Partition function of an Ising antiferromagnet on the complete bipartite graph K(4,4)

Spins σ = ±1 on sites a to h have H = −ΣJσσ′ over 16 bonds.
J = −1: ae, af, ag, ah, be, bf, bg, bh, ce, cf, cg, ch, de, df, dg, dh
Bound ln Z at kT = 1.

Bounds are rounded outwards (lower ones down, upper ones up), and the gaps between them come from the printed numbers.

As a trial state, keep only the tree ag, bf, ce, cf, cg, ch, de. Correlations multiply along it, with t = tanh(1) = 0.7616, so the other bonds' J⟨σσ⟩ are: ae via gc, t³; af via gc, t³; ah via gc, t³; be via fc, t³; bg via fc, t³; bh via fc, t³; df via ec, t³; dg via ec, t³; dh via ec, t³. Gibbs–Bogoliubov adds (9t³)/T to 8 ln 2 + 7 ln cosh(1), so ln Z ≥ 12.557. Retuning the tree's correlations gives 16.694, with ce moving most, to below −0.9999.

If a random tree contains each bond with probability ρ, then H is the mean of tree models with couplings J/ρ, and convexity bounds ln Z from above. With the three trees
ae, ah, bf, bg, bh, cg, dg
af, be, ce, cf, cg, de, dh
af, ag, ah, bg, ch, de, df
equally likely, ln Z ≤ 8 ln 2 + (11/3) ln cosh(3) + (10/3) ln cosh(3/2) ≤ 16.865. Over all 4,096 spanning trees, ρ is the effective resistance: 7/16 on every bond. That gives 16.766.

Any n sites can hold Σρ ≤ n − 1, and within that limit the best ρ evens out |J|/ρ. The densest part is the whole graph, with Σ|J| = 16 for seven tree bonds. So ln Z ≤ 8 ln 2 + 7 ln cosh(16/7) ≤ 16.766, whatever the signs.

Splitting Z by the relative signs of some spins merges them into one, which feels the sum of their fields. Each line bounds one branch's ln Z with its own best ρ, after any constant ΣJσσ′/T among the merged spins.
a = b: field −2e − 2f − 2g − 2h; 7 ln 2 + 6 ln cosh(8/3) ≤ 16.7221
a = −b: field 0; 7 ln 2 + 5 ln cosh(8/5) ≤ 9.5861
a = b = c: field −3e − 3f − 3g − 3h; 6 ln 2 + 5 ln cosh(16/5) ≤ 16.7015
a = b = −c: field −e − f − g − h; 6 ln 2 + 5 ln cosh(8/5) ≤ 8.8930
a = −b = c: field −e − f − g − h; 6 ln 2 + 5 ln cosh(8/5) ≤ 8.8930
a = −b = −c: field e + f + g + h; 6 ln 2 + 5 ln cosh(8/5) ≤ 8.8930
a = b = c = d: field −4e − 4f − 4g − 4h; 5 ln 2 + 4 ln cosh(4) ≤ 16.6945
a = b = c = −d: field −2e − 2f − 2g − 2h; 5 ln 2 + 4 ln cosh(2) ≤ 8.7658
a = b = −c = d: field −2e − 2f − 2g − 2h; 5 ln 2 + 4 ln cosh(2) ≤ 8.7658
a = b = −c = −d: field 0; 5 ln 2 ≤ 3.4658
a = −b = c = d: field −2e − 2f − 2g − 2h; 5 ln 2 + 4 ln cosh(2) ≤ 8.7658
a = −b = c = −d: field 0; 5 ln 2 ≤ 3.4658
a = −b = −c = d: field 0; 5 ln 2 ≤ 3.4658
a = −b = −c = −d: field 2e + 2f + 2g + 2h; 5 ln 2 + 4 ln cosh(2) ≤ 8.7658
The table sums Z over the branches, giving each its own retuned tree for the lower bound. The spins are picked greedily for the upper bound, in an untimed search. Gaps are relative to ln Z − 8 ln 2, which by enumeration is 11.151.
spins merged | ln Z ≥ | ln Z ≤ | gap | time
ab | 16.695 | 16.723 | 0.25% | 0.06 s
abc | 16.695 | 16.703 | 0.072% | 0.1 s
abcd | 16.695 | 16.696 | 0.0090% | 0.01 s

Of 36 rings of 4 bonds, none is frustrated. Enumeration gives the levels −16 (×2), −8 (×16), −4 (×32), 0 (×156), … and ln Z = 16.696. Bethe's choice ρ = 1 gives 12.486, which the bounds already show to be too low. At other temperatures, without branching, ln Z is bounded as follows.
T | tree ≥ | exact | reweighted ≤
4 | 5.82 | 6.18 | 6.64
2 | 8.80 | 8.89 | 9.38
1/2 | 32.69 | 32.69 | 32.70
1/4 | 64.69 | 64.69 | 64.70